Three protons and four neutrons in the 0d5/2 shell with a Gaussian force: bounds on the lowest I = 7/2, T = 1/2 level

Three protons and four neutrons occupy one j = 5/2 orbit, a finite basis of 12 states, as in the simplest model of ²³Na on a ¹⁶O core. In MeV,
H = −2 n₀ − 1.01 n₁ − 0.4 n₂ − 0.68 n₃ − 0.18 n₄ − 1.28 n₅,
where n_J counts the pairs of angular momentum J = 0, …, 5 (isospin 1 for even J, 0 for odd). The pair energies come, scaled and rounded, from an attraction ∝ exp(−r²/μ²) in even partial waves, and a repulsion half as strong in odd ones, with μ = 0.5 in units of the oscillator length. Bound E, the lowest of the four levels with total spin I = 7/2 and isospin T = 1/2.

Bounds are rounded outwards (lower ones down, upper ones up), and the certificate's collected terms down. Gaps and percentages come from the printed numbers.

⟨H⟩ depends only on the mean n_J ≥ 0, so minimizing it under any conditions that every state obeys bounds E from below. There are 7·6/2 = 21 pairs, so E ≥ 21·(−2) = −42. Written as a sum over pairs, T² fixes Y = n₀ + n₂ + n₄ at T(T + 1)/2 + 3·7·5/8 = 27/2. Likewise I² fixes X = 2 n₁ + 6 n₂ + 12 n₃ + 20 n₄ + 30 n₅ at I(I + 1) + 7·5·j(j + 1) = 63/4 + 1225/4 = 322. These sum rules give −27.78, at n₀ = 173/20, n₄ = 97/20 and n₅ = 15/2.

The square of the rank-k multipole operator (k = 2, …, 5) can't be negative. Recoupled into pairs, it is G_k = 7 + 2 Σ R_k(J) n_J ≥ 0, with R_k(J) = −6(−1)^J{5/2 5/2 J; 5/2 5/2 k} (a 6j symbol). The isovector one (k ≥ 1) is G′_k = 21 + 2 (Σ_(J even) − 3 Σ_(J odd)) R_k(J) n_J ≥ 0. The five holes form pairs too. In a channel of w = 2J + 1 (singlet) or 3(2J + 1) (triplet) states, reordering the operators counts h_J = n_J + w(1 − 2·7/12) ≥ 0 of them, so n₀ ≥ 1/2, n₁ ≥ 1/2, n₂ ≥ 5/2, n₃ ≥ 7/6, n₄ ≥ 9/2 and n₅ ≥ 11/6. The SO(5) quasi-spin Casimir gives n₀ = [(7 − v)(11 − v)/4 + t(t + 1) − 3/4]/6 at seniority v and reduced isospin t. State counting allows (v, t) = (3, 1/2) and (5, 1/2), with n₀ = 4/3 and 1/2, so n₀ ≤ 4/3.

Of these 16 inequalities the minimum violates eight. Each step imposes the violated one that raises the bound most. Only the closest runners-up are named, and bounds come from the unrounded minima.
1. Imposing n₀ ≤ 4/3 gives E ≥ −16.76, at n₀ = 4/3, n₂ = 439/42, n₄ = 12/7 and n₅ = 15/2. In its place, G₅ (which was −10) would give −20.66, G′₁ (which was −27) would give −21.82 and G₃ (which was −13) would give −22.34.
2. G′₁ = 21 − (70 n₀ − 186 n₁ + 46 n₂ − 66 n₃ − 10 n₄ + 150 n₅)/35 is −27.1 there. Imposing G′₁ ≥ 0 gives E ≥ −15.26, at n₀ = 4/3, n₁ ≈ 2.114, n₂ ≈ 6.225, n₄ ≈ 5.942 and n₅ ≈ 5.386. In its place, n₃ ≥ 7/6 would give −15.73, n₄ ≥ 9/2 would give −15.77 and G₅ (which was −3.2) would give −15.94.
3. Imposing n₃ ≥ 7/6 gives E ≥ −14.76, at n₀ = 4/3, n₁ ≈ 1.364, n₂ ≈ 6.225, n₃ = 7/6, n₄ ≈ 5.942 and n₅ ≈ 4.969. In its place, G′₂ (which was −0.91) would give −15.19.
Now all 16 hold. For a certificate, subtract the conditions with rounded multipliers, collect terms, and give all 21 pairs the lowest coefficient:
H ≥ H − 1.506 (4/3 − n₀) − 0.05547 G′₁ − 0.4264 h₃ − 0.9402 (Y − 27/2) − 0.009375 (X − 322)
≥ 13.0360 − 1.3233 n₀ − 1.3236 n₁ − 1.3236 n₂ − 1.3236 n₃ − 1.3236 n₄ − 1.3236 n₅
≥ 13.0360 − 21·1.3236 ≥ −14.76.
Leaving out one group at a time, the linear program falls to −17.01 without seniority, to −15.24 without the G′_k and to −15.19 without the hole pairs, and can spare the even-rank G_k or the odd-rank G_k.

Trial states in this sector bound E from above. One of greatest G₂, with n_J ≈ 1.09, 1.13, 5.81, 2.11, 6.59, 4.26, gives E ≤ −13.72. The best I = 7/2, T = 1/2 vector in 21 determinants (20 ms), with n_J ≈ 1.29, 1.06, 5.40, 2.33, 6.81, 4.11, gives E ≤ −13.88. The best vector's excess of 0.88 MeV over −14.76 comes from the certificate's terms (multiplier times value in the unrounded state), led by 0.4264·1.16 for h₃ (56%), 0.05547·5.64 for G′₁ (36%) and 1.506·0.0423 for (4/3 − n₀) (7%). The other 1% is rounding.

For O of the form a†a†a† (T1) or a†a†a (T2), the three-body terms of O†O + OO† ≥ 0 cancel, which leaves 25 matrix conditions on the n_J, of size ≤ 6. Step 3 violates six, above all T2 at rank 3/2 and isospin 3/2. That one implies 8 n₀ + 95 n₁ + 3 n₂ + 115 n₃ + 45 n₄ − 136 n₅ ≥ 0, where step 3 has −115, and this cut alone gives −14.50. With all 25, a minimum (uncertified) has n_J ≈ 1.33, 1.51, 5.57, 1.46, 6.60, 4.54.
conditions | E ≥ | gap | time
sum rules | −27.78 | 1376% | <1 ms
linear program | −14.76 | 87% | 1 ms
+ T1 | −14.70 | 81% | 20 ms
+ T2 | −14.41 | 52% | 50 ms
Gaps to the upper bound are shares of the 1.01 MeV of binding below −12.87, the mean energy of all T = 1/2 states. So −14.41 ≤ E ≤ −13.88 MeV, with the lower bound from the T2 row, whose own certificate isn't printed.

Adding ⟨H⟩ ≤ −13.88 and extremizing each n_J encloses its mean in the true lowest state.
J | linear program | + T1, T2
0 | 0.75 to 1.34 | 1.00 to 1.34
1 | 0.50 to 2.60 | 0.69 to 1.97
2 | 3.76 to 7.06 | 4.42 to 6.20
3 | 1.16 to 2.86 | 1.28 to 2.70
4 | 5.69 to 8.41 | 6.22 to 7.75
5 | 3.73 to 4.97 | 3.86 to 4.55